Ground-state conditions on ⟨ZZ⟩ for the transverse-field Ising ferromagnet on a modulated dice lattice, J = (−1, −1, −0.2, −0.2), h = 1

Spins 1/2 with Pauli matrices X, Y, Z sit on an infinite dice lattice with a periodic pattern of couplings. Its 2D cell has nine sites (A1 to A3, B1 to B3, C1, C2, D), and C2(−1,0) is C2 shifted by (−1,0) cells. Each cell's 18 bonds form four symmetry classes:
class 1, J₁ = −1: A1–B1, A2–B3, A3–B2 (making dimers)
class 2, J₂ = −1: A1–C1, A1–C2, A2–C1, A2–C2(−1,0), A3–C1, A3–C2(0,−1) (making a connected net)
class 3, J₃ = −0.2: A1–B2(0,1), A1–B3, A2–B1(−1,0), A2–B2, A3–B1, A3–B3(1,−1) (making hexagons)
class 4, J₄ = −0.2: A1–D(0,1), A2–D, A3–D(1,0) (making three-arm stars)
H = Σ J ZᵢZⱼ − h Σ Xᵢ counts each bond once, with h = 1. Bound z₂, the mean of ⟨ZZ⟩ over the class-2 bonds, from both sides, for every periodic state that has the least energy per site, e.

Bounds and ranges are rounded outwards (lower ends down, upper ends up), and a tiny safety margin can shift even round values. Widths and percentages come from the printed numbers.

Let z₁, z₂, z₃, z₄ be the means of ⟨ZZ⟩ over each class and x(A), x(B), x(C), x(D) those of ⟨X⟩ over each letter's sites. Then e = −(1/3)z₁ − (2/3)z₂ − (2/15)z₃ − (1/15)z₄ − (1/3)x(A) − (1/3)x(B) − (2/9)x(C) − (1/9)x(D). A ground state is stationary, ⟨[H, O]⟩ = 0 for any local O. It is also stable, ⟨P†[H, P]⟩ ≥ 0, as no local operator P can lower its energy (Bratteli–Kishimoto–Robinson). Both conditions are linear in the state, so they survive averaging over symmetries.

Call A1 site 0 and its neighbours B1, C1, C2, B3, B2(0,1), D(0,1) sites 1 to 6. Then
  [H, Z₀]/2i = Y₀
  [H, Y₀]/2i = −Z₀ + X₀Z₁ + X₀Z₂ + X₀Z₃ + 0.2 X₀Z₄ + 0.2 X₀Z₅ + 0.2 X₀Z₆
For P = aZ₀ + ibY₀, stability reads a²(x(A)) + 2ab(1) + b²(x(A) + z₁ + 2z₂ + 0.4 z₃ + 0.2 z₄) ≥ 0 for all real a and b. So x(A) > 0 and, since |⟨ZZ⟩| ≤ 1, the determinant gives x(A)² + 3.6 x(A) ≥ 1. That alone proves x(A) ≥ 0.259.
Stationarity of Y₀Z₁, with equivalent strings merged, is
  x(A) + ⟨Y₀Y₁⟩ − z₁ + 2⟨X₀Z₁Z₂⟩ + 0.4 ⟨X₀Z₁Z₄⟩ + 0.2 ⟨X₀Z₁Z₆⟩ = 0.

Any state bounds e from above. These repeat a unit along the given cell vectors, perhaps with commuting or disjoint gates on top, so that interval arithmetic can evaluate them on the infinite lattice.
optimized unit | repeated by | e ≤
nine unentangled spins | (1,0) (0,1) | −1.4578
nine spins with 18 commuting gates exp(−iθSᶻSᶻ), one a bond, in local axes | (1,0) (0,1) | −1.4606
one 16-site and one 11-site cluster | (1,1) (1,−2) | −1.4604
one 16-site and one 11-site cluster joined by six 4-site gates | (1,1) (1,−2) | −1.4607

The matrix ⟨P†Q⟩ over any list of operators is positive semidefinite in every state. A ground state averaged over symmetries keeps its energy, so entries can be equated under translations and 6 point operations, and many vanish or coincide by spin symmetries and time reversal. Optimizing over the remaining entries, or moments, is a semidefinite program, whose dual certificate is verified in interval arithmetic. Lists are centred on A1, B1, C1 and D, with 1 included, and reach is the sum of an operator's sites' distances from the centre, in bonds. This positivity uses X, Y, Z to reach 2 (39+48+48+48); H's own bond strings to reach 5 (42+39+39+39); other Pauli strings on bonds to reach 1 (48+24+24+24). Stability uses X, Y, Z to reach 1 (21+12+12+12); bond strings to reach 1 (54+27+27+27). The equations come from those short products O of two listed operators whose commutator needs no new moment. Each row minimizes and maximizes z₂, and also e where no trial energy is assumed.
row | constraints | moments | equations | z₂ | width, of the possible 2 | e | seconds for z₂
1 | positivity, and e at most the unentangled state's | 1031 | 0 | 0.796 to 0.938 | 7.1% | ≥ −1.4658 | 1
2 | positivity, and e at most the best trial state's | 1031 | 0 | 0.813 to 0.927 | 5.7% | ≥ −1.4658 | 1
3 | positivity and stationarity, with no trial state | 1031 | 25 | −0.920 to 0.920 | 92% | −1.4655 to 1.4655 | 1
4 | row 3, and stability for P on one site | 1031 | 25 | 0.114 to 0.899 | 39% | −1.4655 to −1.0260 | 1
5 | row 3, and stability for sums of one-site operators | 1031 | 25 | 0.202 to 0.897 | 35% | −1.4655 to −1.1006 | 1
6 | row 5, with bond strings in those sums | 1378 | 91 | 0.297 to 0.891 | 30% | −1.4649 to −1.1788 | 3
7 | row 6 without stationarity | 1378 | 0 | 0.277 to 0.892 | 31% | −1.4651 to −1.1656 | 3
8 | row 6, and e at most the best trial state's | 1378 | 91 | 0.857 to 0.891 | 1.7% | ≥ −1.4649 | 4
9 | row 8 with longer lists | 3462 | 348 | 0.874 to 0.891 | 0.85% | ≥ −1.4628 | 41

Row 9 takes X, Y, Z to reach 4 (129+147+147+147) for positivity and X, Y, Z to reach 2 (39+48+48+48) for stability. The trial energy alone (row 2) leaves a window of 0.114, stability and stationarity alone (row 6) leave 0.594, and together (row 8) they leave 0.034. With no wavefunction at all, the conditions prove e ≤ −1.1788, which is weaker than even the unentangled state.

The rows' certificates aren't printed. Row 9 gives the best lower bound on e, and a trial state the best upper one. So −1.4628 ≤ e ≤ −1.4607. Quantum Monte Carlo on 900 sites at temperature 1/10 gives an uncertified −1.4609 ± 0.0004.
The result is 0.874 ≤ z₂ ≤ 0.891, from row 9. The unentangled state has 0.898, which is ruled out, and the best trial state has 0.890. Row 8 also bounds other symmetry-averaged means:
mean | proved range
z₁ | 0.734 to 0.762
z₃ | 0.705 to 0.750
z₄ | 0.431 to 0.470
ZZ on A1–A2 (2 steps apart) | 0.847 to 0.893
ZZ on A1–A2(0,1) (2 steps apart) | 0.811 to 0.896
ZZ on A1–B2 (3 steps apart) | 0.692 to 0.751

At other fields, row 6 needs no trial state to give:
h | z₂ | e | width of e's range, relative to its lower end
0.25 | 0.136 to 0.995 | −1.2182 to −0.5043 | 59%
0.5 | 0.238 to 0.976 | −1.2706 to −0.7167 | 44%
0.75 | 0.287 to 0.942 | −1.3535 to −0.9469 | 30%
1.25 | 0.289 to 0.820 | −1.6031 to −1.4121 | 12%
1.5 | 0.271 to 0.727 | −1.7664 to −1.6464 | 6.8%
2 | 0.231 to 0.488 | −2.1609 to −2.1199 | 1.9%